A Delsarte–Yudin test of the axes through a regular simplex with 22 vertices as a ground state of exp(−2r²) on ℝP²⁰

N = 22 undirected axes in ℝ²¹ act as classical particles. Two at an angle θ have the distance r = sin θ. The energy E sums exp(−2r²) over all 231 pairs, and E₀ is its minimum. The candidate is the axes through the vectors in ℝ²² with 1 entry 21 and 21 entries −1, normalized, in the hyperplane of zero sum.

Bounds are rounded outwards (lower ones down, upper ones up).

Each has squared length 462. Moving j of the positive entries, in C(1, j) C(21, j) ways, lowers the dot product by 484j, so the inner product of the unit vectors is 1 − (22/21)j. For axes these inner products are squared.

With t = cos²θ, a pair has f(t) = exp(2t − 2). The zonal polynomials of ℝP²⁰ are P₁ = (21t − 1)/20, P₂ = (575t² − 138t + 3)/440, P₃ = (1305t³ − 675t² + 75t − 1)/704, … Decimals are calculated from unrounded values, and then rounded.
t | partners n | f | P₁ | P₂ | P₃
1/441 | 21 | 0.13595044 | −1/21 | 1189/194481 | −0.0011838
So E/N = ½ Σ n f = 1.4274796. The candidate's structure factors S_k = 1 + Σ n P_k are S₁ = 0, S₂ = 10450/9261, S₃ = 442508/453789, so it's a 1-design. Any configuration's S_k are sums of squares, and for h = Σ c_k P_k,
2E/N = 22c₀ − h(1) + Σ n (f − h) + Σ_(k≥1) c_k S_k.
A bound needs h ≤ f and c₁, c₂, … ≥ 0.

Equality needs h to touch f at the candidate's value of t, tangentially. That takes degree 1, which the design's strength covers. At t = 1/441, f = 0.13595044 and f′ = 0.27190089, so the tangent is h = 0.14828155 + 0.25895322 P₁. The slack f − h = (t − 1/441)² f⁽²⁾(ξ)/2 is nonnegative, like every derivative of f.

Hence E₀/N ≥ (22c₀ − h(1))/2 ≈ (22 × 0.14828155 − 0.40723477)/2. Both slack sums vanish exactly on the candidate, so it is a ground state, and 1.427479 ≤ E₀/N ≤ 1.427480. Newton's products have no negative coefficient on P₁, P₂, …, so the proof works for every f with nonnegative derivatives: the candidate is universally optimal in Cohn and Kumar's sense.